Electron capture from He⁺ (n = 3) into Sc²⁰⁺ (n = 19)

An electron in ℝ³ has H = −½Δ − 21/r_A − 2/r_B in atomic units, with A and B fixed R apart. In ξ = (r_A+r_B)/R and η = (r_B−r_A)/R, the level 20xσ of ScHe²²⁺ has axial angular momentum m = 0, one node in ξ and 18 nodes in η, and 21yσ has one more in η (the names are those of the united atom). How close do their energies E come for 40 ≤ R ≤ 50?

Bounds are rounded outwards (lower ones down, upper ones up). Percentages and the tables' bounds on the gap come from the printed numbers.

A's n = 19 parabolic state with n₁ = 1, n₂ = 17 has E ≈ −0.6108 − 2/R − 304/(7R²) − 2888/(3R³), and B's n = 3 state with n₂ = 1 has E ≈ −2/9 − 21/R + 189/R³. To order 1/R these uncertified curves meet at 19/(2525/6498) = 48.9, and with all their terms at 44.9. Their combinations have 17 + 1 = 18 or 19 nodes in η.

With E = −2p²/R², 2r_Ar_B(H−E) is the sum of X = −∂(ξ²−1)∂ + p²(ξ²−1) − 23Rξ on ξ > 1 and Y = −∂(1−η²)∂ + p²(1−η²) − 19Rη on |η| < 1. Both levels use X's second eigenvalue α, with Y's 19th or 20th β. Those never coincide, so 20xσ and 21yσ can't cross. As α + β grows with p and vanishes at a level, the level is above a trial energy exactly when α + β > 0 there. On Laguerre and Legendre series, X and Y are diagonal plus a sum of squares. Dropping the squares beyond a cut gives exact floors under α and β, and zeroing the coefficients beyond it gives ceilings.
At R = 44.3 and p = 26.25, 20xσ has α ≤ −926.2 and β ≤ 924.3, so α + β ≤ −1.9, and 21yσ has α ≥ −926.3 and β ≥ 927.8, so α + β ≥ 1.5. In Y, 689.1(1−η²) − 841.7η crests at η = −0.61 with the value 946.1, 21.9 above 20xσ's β ≈ 924.2, so the electron has to tunnel from B to A.

At 44.3, cuts at N Laguerre and L Legendre terms give:
N | L | 20xσ | 21yσ | apart by at least | time
4 | 36 | [−1.02, −0.69] | [−1.00, −0.65] | overlap | 40 ms
5 | 39 | [−0.931, −0.701] | [−0.836, −0.681] | overlap | 40 ms
5 | 42 | [−0.715, −0.702] | [−0.708, −0.695] | overlap | 40 ms
6 | 46 | [−0.70544, −0.70489] | [−0.69954, −0.69916] | 0.00535 | 40 ms
6 | 50 | [−0.70506, −0.70501] | [−0.69931, −0.69924] | 0.0057 | 50 ms
7 | 50 | [−0.70502, −0.70501] | [−0.69925, −0.69924] | 0.00576 | 50 ms

From 40 to 50 the two trade places. The last column has each one's probability (uncertified) of being on B's side of the crest in Y's potential.
R | 20xσ | 21yσ | gap ≤ | on B
40 | [−0.756, −0.755] | [−0.725, −0.724] | 0.032 | 0.85, 0.16
42 | [−0.730, −0.729] | [−0.713, −0.712] | 0.018 | 0.84, 0.16
43.5 | [−0.7125, −0.7124] | [−0.7047, −0.7046] | 0.0079 | 0.68, 0.30
44.3 | [−0.705013, −0.705012] | [−0.699246, −0.699245] | 0.00577 | 0.32, 0.66
45 | [−0.7006, −0.7005] | [−0.6929, −0.6928] | 0.0078 | 0.08, 0.89
46 | [−0.697, −0.696] | [−0.683, −0.682] | 0.015 | 0.01, 0.96
50 | [−0.683, −0.682] | [−0.646, −0.645] | 0.038 | <0.01, 0.98

A table says nothing between its rows, but the product RE falls as R grows, by the virial theorem. So on a stretch [x, y] the gap is at least (y × 21yσ's floor at y − x × 20xσ's ceiling at x)/y. For instance,
on [47.5, 50], (47.5×0.69 − 50×0.646)/50 ≥ 0.00950;
on [46.1, 47.5], (46.1×0.695 − 47.5×0.668)/47.5 ≥ 0.00651;
on [45.32, 46.1], (45.32×0.698 − 46.1×0.682)/46.1 ≥ 0.00419;
on [44.53, 44.85], (44.53×0.7033 − 44.85×0.6944)/44.85 ≥ 0.00388;
on [44.27, 44.53], (44.27×0.7052 − 44.53×0.6973)/44.53 ≥ 0.00378;
on [44, 44.27], (44×0.7075 − 44.27×0.6995)/44.27 ≥ 0.00368;
on [40.2, 42.14], (40.2×0.752 − 42.14×0.713)/42.14 ≥ 0.00438;
on [40, 40.2], (40×0.755 − 40.2×0.724)/40.2 ≥ 0.0272.
12 stretches prove a gap of at least 0.00300, 27 stretches (1.6 s) prove 0.00530, and 53 stretches (3.2 s) prove 0.00565. So the least gap is in [0.00565, 0.00577], which fixes it to 2.1%; its top end is 2.6% of He⁺'s n = 3 binding energy.

The slopes of the two series differ by 19/R² − 86.9/R³ − 3455/R⁴ = 0.00778 at R = 44.3. With that, Landau–Zener theory (no bound) gives even odds of capture in one passage at the radial speed π(0.00577)²/(2 ln 2 × 0.00778) = 0.0097.